Choosing moments to bound the energy of an acyclic C₁₄H₁₆ non-Kekulé diradical in the Hubbard model

The molecule is C₁₄H₁₆, with the SMILES [CH2]C(=C)C=C([CH2])C=CC(C=C)=CC=C. Its 14 carbons, numbered in that order, have one π orbital each, and the 13 bonds are 1–2–3, 4–5–6, 7–8–9–10–11, 12–13–14, 2–4, 5–7 and 9–12. The Hamiltonian is H = −t Σ hᵢⱼ + U Σ nᵢ↑nᵢ↓, where hᵢⱼ = Σσ (c†ᵢσ cⱼσ + h.c.) hops along a bond. Here t = 1 and U = 3, so energies are in units of t.

E₀ is the lowest energy of this finite lattice model with 14 π electrons. Which of 12 families of constraints raise a lower bound on it most cheaply?

Bounds are rounded outwards (lower ones down, upper ones up). Unless stated otherwise, gaps and percentages come from the printed numbers.

The Hückel levels are ±2.132, ±1.939, ±1.499, ±1.277, ±0.841, ±0.336 and 0 (twice), so 14 free electrons leave an open shell, with two in the two orbitals at 0, at a total of −16.05. With the interaction, the best determinant found, with Sᶻ = 1, gives E₀ ≤ −7.5971, and a matrix-product state of bond dimension 200 gives E₀ ≤ −8.7879. Their difference, 1.1908, serves as the correlation energy.

A ground state makes the matrix ⟨A†B⟩ positive semidefinite for A, B in any list of operators, and has ⟨A†(Σnᵢ − 14)⟩ = 0, so the least ⟨H⟩ under these conditions is a lower bound. The first list has 1, cᵢσ, nᵢ, nᵢ↑nᵢ↓, cᵢ↑cᵢ↓, the spins Sᵢ and their adjoints. Averaging over spin rotations, particle–hole conjugation and the symmetry (1↔3) leaves 371 unknown moments, and the bound is −16.0463, which up to rounding is no better than dropping the interaction. No state has the optimal moments found. They make atom 13 empty, single and double with probabilities p₀ = 0.000, p₁ = 1.000 and p₂ = 0.000, for which Cauchy–Schwarz limits √(⟨h₁₂,₁₃⟩² + ⟨h₁₃,₁₄⟩²) to √(8p₁)(√p₀ + √p₂) = 0.00, yet they have √(1.029² + 1.700²) = 1.99.

At atom 2 the equations of motion are
  [c₂↑, H] = −c₁↑ − c₃↑ − c₄↑ + 3n₂↓c₂↑,
  [n₂↓c₂↑, H] = 3n₂↓c₂↑ − (n₂↓c₁↑ − S⁻₂c₁↓ + c†₁↓c₂↑c₂↓) − (n₂↓c₃↑ − S⁻₂c₃↓ + c†₃↓c₂↑c₂↓) − (n₂↓c₄↑ − S⁻₂c₄↓ + c†₄↓c₂↑c₂↓).
They suggest some of these 12 candidates, each taken together with adjoints, spin-rotated images and i ↔ j:
- Hubbard operators: nᵢ↓cᵢ↑ on the 14 atoms
- spin-flip hops: c†ᵢ↑cⱼ↓ on the 13 bonds
- triplet pairs: cᵢ↑cⱼ↑ on the 13 bonds
- spin-dressed electrons: Sᶻᵢcⱼ↑ + S⁻ᵢcⱼ↓ on the 13 bonds
- charge-dressed electrons: nᵢcⱼ↑ on the 13 bonds
- pair-dressed holes: c†ⱼ↓cᵢ↑cᵢ↓ on the 13 bonds
- spin-dressed Hubbard operators: Sᶻᵢ(nⱼ↓ − ½)cⱼ↑ + S⁻ᵢ(nⱼ↑ − ½)cⱼ↓ on the 13 bonds
- distant hops: c†ᵢσ cₖσ′ on the 15 pairs i, k two bonds apart
- distant pairs: cᵢσ cₖσ′ on the 15 pairs i, k two bonds apart
- three-site operators: the spin-½ parts of c†cc, one factor per atom, on the 15 connected triples
- three-site density matrices: ρ ⪰ 0 on the 15 connected triples
- stationarity conditions: ⟨[H, A†B]⟩ = 0, true of any eigenstate, for A and B of the form cᵢ↑ or nᵢ↓cᵢ↑

Each round tries every candidate left. The table gives the share of the remaining gap that it closes, and in brackets the moments that it adds. Of those that close at least 2% and a third of the round's largest share, the best per added moment is kept. A row ends when its family is kept, and too large means over 3500 moments. We stop after six rounds. Figures for sets whose bounds aren't printed use unrounded values.

candidate | round 1 | round 2 | round 3 | round 4 | round 5 | round 6
Hubbard operators | 85% (115)
spin-flip hops | 4% (134) | 0% (134) | 10% (134) | 0% (106) | 0% (106) | 0% (106)
triplet pairs | 0% (67) | 0% (67) | 0% (67) | 0% (53) | 0% (53) | 0% (53)
spin-dressed electrons | 0% (265) | 59% (386)
charge-dressed electrons | 62% (265) | 19% (386) | 8% (598) | 16% (530) | 8% (742) | 8% (742)
pair-dressed holes | 53% (240) | 8% (373) | 4% (612) | 20% (530) | 11% (742) | 11% (742)
spin-dressed Hubbard operators | 0% (292) | 24% (386) | 21% (585) | 31% (530)
distant hops | 0% (647) | 0% (620) | 24% (580) | 0% (566) | 0% (566) | 0% (566)
distant pairs | 0% (355) | 0% (328) | 19% (328) | 0% (314) | 0% (314) | 0% (314)
three-site operators | 0% (1719) | 14% (2124) | too large | too large | too large | too large
three-site density matrices | 75% (503) | 33% (464) | 40% (396)
stationarity conditions | 0% (156) | 0% (110) | 1% (110) | 10% (96) | 7% (96)

round | added | moments | largest block | seconds for the kept set | E₀ ≥ | gap/correlation energy
1 | Hubbard operators | 486 | 26 | 0.2 | −9.8880 | 92%
2 | spin-dressed electrons | 872 | 50 | 0.7 | −9.2444 | 38%
3 | three-site density matrices | 1268 | 50 | 2.8 | −9.0611 | 23%
4 | spin-dressed Hubbard operators | 1798 | 74 | 6.0 | −8.9754 | 16%
5 | stationarity conditions | 1894 | 74 | 5.6 | −8.9625 | 15%
6 | pair-dressed holes | 2636 | 98 | 11 | −8.9436 | 13%

The spin-dressed electrons work together with the Hubbard operators: they raise the bound by under 0.001 in round 1, but by 0.6436 in round 2. Once the Hubbard operators are in, the gain from three-site density matrices falls from 5.436 to 0.362. Leaving one family out of the final set multiplies its gap by 2.3 (Hubbard operators), 2.3 (spin-dressed electrons), 2.2 (three-site density matrices), 1.28 (spin-dressed Hubbard operators), 1.07 (stationarity conditions) and 1.12 (pair-dressed holes).

Here are some uncertified moments of the optima found, beside the symmetry-averaged trial state's. Spin correlations are left out where the energy needn't fix them yet.

moment | round 1 | round 2 | round 6 | trial state
⟨n₁↑n₁↓⟩ | 0.054 | 0.064 | 0.071 | 0.072
⟨n₂↑n₂↓⟩ | 0.147 | 0.142 | 0.152 | 0.153
⟨n₄↑n₄↓⟩ | 0.085 | 0.102 | 0.110 | 0.113
⟨n₅↑n₅↓⟩ | 0.142 | 0.143 | 0.151 | 0.153
⟨n₆↑n₆↓⟩ | 0.060 | 0.073 | 0.078 | 0.086
⟨h₁₂⟩ | 1.097 | 1.034 | 1.035 | 1.041
⟨h₂₄⟩ | 0.925 | 0.910 | 0.902 | 0.882
⟨h₄₅⟩ | 0.985 | 0.977 | 0.963 | 0.952
⟨h₅₆⟩ | 1.157 | 1.120 | 1.133 | 1.183
⟨h₅₇⟩ | 0.893 | 0.849 | 0.826 | 0.756
⟨S₁·S₂⟩ | – | −0.316 | −0.281 | −0.280
⟨S₂·S₄⟩ | – | −0.260 | −0.203 | −0.191
⟨S₄·S₅⟩ | – | −0.278 | −0.232 | −0.218
⟨S₅·S₆⟩ | – | −0.345 | −0.329 | −0.342

The mean occupations per one-electron orbital, each rounded on its own, are:

level | round 1 | round 2 | round 6 | trial state
−2.132 | 1.943 | 1.909 | 1.913 | 1.904
−1.939 | 1.933 | 1.899 | 1.904 | 1.893
−1.499 | 1.894 | 1.866 | 1.859 | 1.856
−1.277 | 1.862 | 1.848 | 1.827 | 1.832
−0.841 | 1.746 | 1.778 | 1.777 | 1.778
−0.336 | 1.409 | 1.567 | 1.582 | 1.637
0.000 | 1.000 | 1.000 | 1.000 | 1.000
0.336 | 0.591 | 0.433 | 0.418 | 0.363
0.841 | 0.254 | 0.222 | 0.223 | 0.222
1.277 | 0.138 | 0.152 | 0.173 | 0.168
1.499 | 0.106 | 0.134 | 0.141 | 0.144
1.939 | 0.067 | 0.101 | 0.096 | 0.107
2.132 | 0.057 | 0.091 | 0.087 | 0.096

With the multipliers checked in interval arithmetic, the families kept give −8.9436 ≤ E₀ ≤ −8.7879. For other values of U, here is the bracket with the first list and Hubbard operators, and the share of it that one more family closes. Families that would need 1800 moments or more in the original model are left out.

U | 1 | 2 | 4 | 8 | 16
E₀ ≤ | −13.085 | −10.677 | −7.341 | −4.212 | −2.197
E₀ ≥ | −13.436 | −11.448 | −8.643 | −5.557 | −3.100
spin-flip hops | 0% | 0% | 0% | 0% | 0%
triplet pairs | 0% | 0% | 0% | 0% | 0%
spin-dressed electrons | 64% | 61% | 57% | 58% | 60%
charge-dressed electrons | 15% | 18% | 20% | 20% | 17%
pair-dressed holes | 11% | 10% | 8% | 5% | 2%
spin-dressed Hubbard operators | 15% | 20% | 30% | 53% | 63%
distant hops | 0% | 0% | 0% | 0% | 0%
distant pairs | 0% | 0% | 0% | 0% | 0%
three-site density matrices | 28% | 30% | 36% | 44% | 52%
stationarity conditions | 0% | 0% | 0% | 0% | 0%